Second-order perturbation theory made rigorous: a lower bound on the ²D° energy of Ba⁴⁹⁺

In Ba⁴⁹⁺, N = 7 electrons move around a fixed nucleus of charge Z = 56. In atomic units their nonrelativistic Hamiltonian is H = Σ h_i + Σ 1/r_ij, with h = −½∇² − Z/r and the second sum over the 21 pairs. We bound E, the lowest energy with total spin S = 1/2, orbital angular momentum L = 2 and odd parity, in the continuum and not just in a basis set. H conserves those and the z components of S and L, so we fix them all. States and levels of H always mean those of this sector. Working is shown rounded, but the final bounds have been verified in interval arithmetic from the exact integrals. Bounds on E are rounded outwards, and the windows between them come from the printed numbers. Some other working uses unrounded values, so its last digits may not match, and a number printed as zero may only be small.

Shells and pairs
The levels of h are −Z²/2n², which is −1568 for the K shell (1s) and −392 for the L shell (2s and 2p). Call everything orthogonal to them external, or X. There h ≥ −Z²/18 = −174.2. The lowest occupation of the shells is K²L⁵, with a one-electron energy of −(13/8)Z² = −5096. Its only ²D° term comes from the configuration 1s² 2s² 2p³. Call it Φ. Here are the hydrogenic pair states ψ, with the mean number of pairs that Φ has in each. The last column is the squared norm of the part of ψ/r₁₂ in which both electrons are external.
pair | number | ⟨r₁₂⟩ | ⟨1/r₁₂⟩ | both external
1s² ¹S | 1 | 0.03906 | 35.00 | 601
1s2s ¹S | 1 | 0.1102 | 12.98 | 114
1s2s ³S | 3 | 0.1118 | 10.52 | 3.10
1s2p ¹P° | 3/2 | 0.09122 | 14.55 | 59.2
1s2p ³P° | 9/2 | 0.09610 | 12.64 | 13.7
2s² ¹S | 1 | 0.1512 | 8.422 | 26.5
2s2p ¹P° | 3/2 | 0.1201 | 10.72 | 40.2
2s2p ³P° | 9/2 | 0.1590 | 7.438 | 4.99
2p² ¹S | 0 | 0.1220 | 12.14 | –
2p² ³P | 3/2 | 0.1289 | 9.188 | 11.3
2p² ¹D | 3/2 | 0.1261 | 10.37 | 40.3
The pairs 2s² ¹S and 2p² ¹S have the same symmetry. The element between them is 0.03371 for r₁₂.

The upper bound
Summed over the pairs, the repulsion is 35.00 + 12.98 + 3·10.52 + (3/2)·14.55 + (9/2)·12.64 + 8.422 + (3/2)·10.72 + (9/2)·7.438 + (3/2)·9.188 + (3/2)·10.37 = 245.6, so the hydrogenic state has the energy −4850.4. With Z − q in place of Z in its orbitals, it has −(13/8)(Z² − q²) + 4.385(Z − q). That is least at q = 1.35, and gives E ≤ −4853.3. Hydrogenic orbitals with the separate charges 55.6 for 1s, 54.2 for 2s and 53.1 for 2p, made orthogonal in order of n, give E ≤ −4855.1.

Floors under the other states
Bazley's inequality says that 1/r₁₂ ≥ Π(Π r₁₂ Π)⁻¹Π for any projector Π on pair states. For each pair we may choose Π according to where the other electrons are, since that commutes with everything that acts on the pair. Take Π to project on the KK, KL or LL pair states, whichever makes the number of K electrons 2. The resulting Hamiltonian conserves the occupation of the shells. With two K electrons, each pair within the K and L shells keeps a repulsion of 1/⟨r₁₂⟩. The exception is 2s² ¹S with 2p² ¹S, whose 2 × 2 matrix has to be inverted. That gives them 7.050 and 8.735, with −1.948 between them. All other pairs keep nothing.

In K²L⁴X, the K and L electrons must have spin 0 or 1. Of such terms, 1s² 2s² 2p² with 1s² 2p⁴ ³P keeps the least repulsion, 25.60 + 9.075 + 3·8.943 + 10.96 + 3·10.41 + 7.050 + 8.325 + 3·6.288 + 7.758 = 145.7 in 1s² 2s² 2p², likewise 157.1 in 1s² 2p⁴, and −1.1 between them. The lower eigenvalue of that matrix is 145.6. In the same way, each other occupation that occurs in the sector has a floor under its energy.
occupation | one-electron energy ≥ | lowest term | repulsion kept | floor
K²L⁴X | −4878.2 | 1s² 2s² 2p² with 1s² 2p⁴ ³P | 145.6 | −4732.6
K²L³X² | −4660.4 | 1s² 2s² 2p with 1s² 2p³ ²P° | 103.0 | −4557.5
KL⁵X | −3702.2 | – | 0 | −3702.2
KL⁴X² | −3484.4 | – | 0 | −3484.4
L⁶X | −2526.2 | – | 0 | −2526.2
L⁵X² | −2308.4 | – | 0 | −2308.4
Of the remaining occupations that symmetry doesn't rule out, K²L²X³ has the lowest floor, −4374.6.
Φ itself keeps a repulsion of 196.1, for an energy of −4899.9. So far, then, E ≥ −4899.9.

Treating Φ exactly
We needn't give up any repulsion in Φ. Let μ = ⟨Φ|H|Φ⟩ = −4850.4, and let R = (H − μ)Φ be the residual. Divide the states orthogonal to Φ into parts, such that H is at least the operator that equals μ + g_c on part c, and let w_c be the squared norm of R in that part. For a state aΦ + Σ χ_c, completing the square in each χ_c gives
⟨H − μ + x⟩ ≥ x|a|² + Σ [2 Re(a⟨χ_c|R⟩) + (x + g_c)|χ_c|²] ≥ [x − Σ w_c/(x + g_c)]|a|².
So E ≥ μ − x whenever every x + g_c is positive and x ≥ Σ w_c/(x + g_c). This is the Feshbach–Schur, or Löwdin, bound. Each gap g_c is a floor less μ.

Since Φ is an eigenstate of Σ h_i, R is just the part of (Σ 1/r_ij)Φ that is orthogonal to Φ. Its weight in K²L³X² is 26.5 + (3/2)·40.2 + (9/2)·4.99 + (3/2)·11.3 + (3/2)·40.3 = 187. Its weight in K²L⁴X can be estimated from the spherical mean Y(r) of the potential that an outer electron feels from the others. The external part of Y times its orbital has a squared norm of ⟨Y²⟩ less the part within K and L, which is 4083 − 3643 = 440 for 2s and 4725 − 4316 = 409 for 2p. That adds up to 2107 over the outer electrons, and with exchange and the other moves it is 1765. Its whole squared norm is the variance σ² = 3124, and the lowest gap is g = 117.8. Temple's inequality would give x = σ²/g = 26.5. Our inequality with a single part needs x(x + 117.8) = 3124, or x = 22.3. But not all of R lies at the lowest floor. With one part for each occupation, x = 14.6:
part | weight w | gap g | w/(x + g)
K²L⁴X | 1765 | 117.8 | 13.3
K²L³X² | 187 | 293.0 | 0.6
KL⁵X | 286 | 1148 | 0.2
KL⁴X² | 274 | 1366 | 0.2
L⁶X | 12.0 | 2324 | 0.0
L⁵X² | 601 | 2542 | 0.2

Step 1
We can divide a part further by the hydrogenic shell n of its external electrons, counting the continuum as n = ∞. Beyond shell n, each has h ≥ −Z²/2(n + 1)². At each step we try separating the next shell wherever we can, as far as n = 4 for one external electron and n = 3 for two.

Fixing the angular momentum l of a lone external electron fixes the parity of the others and limits their L, which can rule out their lowest term. In each part of K²L⁴X that isn't yet divided by l, we try separating the l with the most weight among those that would raise the floor.

The Hamiltonian H′ behind the floors discards D = H − H′ ≥ 0, whose mean in Φ is Δ = 245.6 − 196.1 = 49.4. With P = |Φ⟩⟨Φ|, our bound amounts to dropping (1 − P)D(1 − P). If we drop (1 − τP)D(1 − τP) instead, R is multiplied by τ, and Φ loses (1 − τ)²Δ. Writing s = Σ w_c/(x + g_c), the condition becomes x ≥ (1 − τ)²Δ + τ²s, which at the best τ is x ≥ sΔ/(s + Δ).

Of the seven divisions that we try, we list the best two.
try | x falls by
separate n = 3 in K²L⁴X | 3.0
separate n = 3 in K²L³X² | 0.2
use the discarded repulsion | 3.1
So we use the discarded repulsion. Then x = 11.5, with s = 15.0.

Step 2
Of the seven divisions that we try, we list the best three.
try | x falls by
separate n = 3 in K²L⁴X | 2.0
separate l = 0 in K²L⁴X | 0.1
separate n = 3 in K²L³X² | 0.1
So we separate n = 3 in K²L⁴X. Then x = 9.5, with:
part | weight w | gap g | w/(x + g)
K²L⁴X with n = 3 for X | 598 | 117.8 | 4.7
K²L⁴X with n ≥ 4 for X | 1167 | 194.0 | 5.7

Step 3
The floors don't need any repulsion in Φ. So where Π would put a pair's electron back in the L shell to make K²L⁵, we can instead project on pairs with that electron in shell n = 3. The largest eigenvalue of r₁₂ is under 13.62/Z with a K partner and 16.81/Z with an L partner, so that shell's floor in K²L⁴X rises by 56(2/13.62 + 4/16.81) = 21.5. But Φ then keeps only its KK repulsion, so Δ grows to 220.0.

Of the eight divisions that we try, we list the best three.
try | x falls by
separate l = 0 in K²L⁴X with n = 3 for X | 0.0
separate n = 4 in K²L⁴X | 0.5
separate n = 3 in K²L³X² | 0.1
let the n = 3 electron of K²L⁴X feel the repulsion | −1.0
So we separate n = 4 in K²L⁴X. Then x = 9.0, with:
part | weight w | gap g | w/(x + g)
K²L⁴X with n = 4 for X | 168 | 194.0 | 0.8
K²L⁴X with n ≥ 5 for X | 999 | 229.3 | 4.2

Step 4
Of the eight divisions that we try, we list the best three.
try | x falls by
separate l = 0 in K²L⁴X with n = 3 for X | 0.0
separate l = 0 in K²L⁴X with n ≥ 5 for X | 0.0
separate n = 3 in K²L³X² | 0.1
let the n = 3 electron of K²L⁴X feel the repulsion | −0.8
We keep a try only if it lowers x by at least 0.2, before rounding. Here none does, so we stop.

The proof
Take x = 9.1. The lowest gap of any state is 117.8, so every x + g_c is positive, and Σ w_c/(x + g_c) = 597.63/126.88 + 167.67/203.10 + 999.36/238.38 + 186.68/302.07 + 285.68/1157.3 + 274.01/1375.1 + 11.967/2333.3 + 600.81/2551.1 = 11.03. With Δ = 49.43, that makes sΔ/(s + Δ) = 9.02 ≤ x. So E ≥ μ − 9.1, with μ ≥ −4850.5.

Result
−4859.6 ≤ E ≤ −4855.1. The window of 4.5 is 1.8% of the hydrogenic state's repulsion, where Bazley's inequality alone left 44.8.